Testing six moments of four fermion modes

The c are fermion operators, and n = c†c. Does any state have these means?
  (a) ⟨n₁n₂⟩ = 0.05, ⟨n₁n₃⟩ = 0.05, ⟨n₂n₄⟩ = 0.45, ⟨n₁c†₂c₃⟩ = −0.05, ⟨n₂c†₁c₄⟩ = −0.05, ⟨c†₁c†₃c₄c₂⟩ = −0.15
  (b) ⟨n₁n₂⟩ = 0.25, ⟨n₁n₃⟩ = 0.05, ⟨n₂n₄⟩ = 0.8, ⟨n₁c†₂c₃⟩ = 0.05, ⟨n₂c†₁c₄⟩ = 0.3, ⟨c†₁c†₃c₄c₂⟩ = 0.2
  (c) ⟨n₁n₂⟩ = 0.4, ⟨n₁n₃⟩ = 0.1, ⟨n₂n₄⟩ = 0.5, ⟨n₁c†₂c₃⟩ = 0, ⟨n₂c†₁c₄⟩ = 0.4, ⟨c†₁c†₃c₄c₂⟩ = 0.2
  (d) ⟨n₁n₂⟩ = 0.36, ⟨n₁n₃⟩ = 0.14, ⟨n₂n₄⟩ = 0.1, ⟨n₁c†₂c₃⟩ = 0.22, ⟨n₂c†₁c₄⟩ = 0, ⟨c†₁c†₃c₄c₂⟩ = −0.1

(a) For A = x₁·c₂c₁ + x₂·c₃c₁ + x₃·c₄c₂ with real x, every state has ⟨A†A⟩ = xᵀMx ≥ 0 (the D condition). Here Mᵢⱼ is the real part of ⟨Oᵢ†Oⱼ⟩, for the operators O in A. The given means are real, so the adjoint of each operator has the same mean:
  M₁₁ = ⟨n₁n₂⟩; M₁₂ = ⟨n₁c†₂c₃⟩; M₁₃ = −⟨n₂c†₁c₄⟩
  M₂₂ = ⟨n₁n₃⟩; M₂₃ = ⟨c†₁c†₃c₄c₂⟩
  M₃₃ = ⟨n₂n₄⟩
With the given numbers, M = [[0.05, −0.05, 0.05], [−0.05, 0.05, −0.15], [0.05, −0.15, 0.45]]. No principal 2 × 2 minor is negative. Completing squares,
  20xᵀMx = (x₁ − x₂ + x₃)² + (1/2)(−x₂ + 4x₃)² − (1/2)x₂².

The squared forms are independent, so a negative coefficient makes xᵀMx negative for some x, and no state has these means. For example, A = 2c₂c₁ + 3c₃c₁ + c₄c₂ demands 4⟨n₁n₂⟩ + 9⟨n₁n₃⟩ + ⟨n₂n₄⟩ + 12⟨n₁c†₂c₃⟩ − 4⟨n₂c†₁c₄⟩ + 6⟨c†₁c†₃c₄c₂⟩ ≥ 0, but 4·0.05 + 9·0.05 + 0.45 + 12·(−0.05) − 4·(−0.05) + 6·(−0.15) = −0.2.

(b) With the given numbers, M = [[0.25, 0.05, −0.3], [0.05, 0.05, 0.2], [−0.3, 0.2, 0.8]]. Completing squares,
  20xᵀMx = (x₁ + x₂ + 4x₃)² + (2x₁ − 5x₃)² − 25x₃².

No state has these means: A = c₂c₁ − 2c₃c₁ + c₄c₂ demands ⟨n₁n₂⟩ + 4⟨n₁n₃⟩ + ⟨n₂n₄⟩ − 4⟨n₁c†₂c₃⟩ − 2⟨n₂c†₁c₄⟩ − 4⟨c†₁c†₃c₄c₂⟩ ≥ 0, but 0.25 + 4·0.05 + 0.8 − 4·0.05 − 2·0.3 − 4·0.2 = −0.35.

(c) With the given numbers, M = [[0.4, 0, −0.4], [0, 0.1, 0.2], [−0.4, 0.2, 0.5]]. Completing squares,
  10xᵀMx = 4(x₁ − x₃)² + (x₂ + 2x₃)² − 3x₃².

No state has these means: A = c₂c₁ − c₃c₁ + c₄c₂ demands ⟨n₁n₂⟩ + ⟨n₁n₃⟩ + ⟨n₂n₄⟩ − 2⟨n₁c†₂c₃⟩ − 2⟨n₂c†₁c₄⟩ − 2⟨c†₁c†₃c₄c₂⟩ ≥ 0, but 0.4 + 0.1 + 0.5 − 2·0.4 − 2·0.2 = −0.2.

(d) With the given numbers, M = [[0.36, 0.22, 0], [0.22, 0.14, −0.1], [0, −0.1, 0.1]]. Completing squares,
  50xᵀMx = 5(−x₂ + x₃)² + (1/2)(11x₁ + 2x₂)² − (85/2)x₁².

No state has these means: A = c₂c₁ − c₃c₁ − c₄c₂ demands ⟨n₁n₂⟩ + ⟨n₁n₃⟩ + ⟨n₂n₄⟩ − 2⟨n₁c†₂c₃⟩ + 2⟨n₂c†₁c₄⟩ + 2⟨c†₁c†₃c₄c₂⟩ ≥ 0, but 0.36 + 0.14 + 0.1 − 2·0.22 + 2·(−0.1) = −0.04.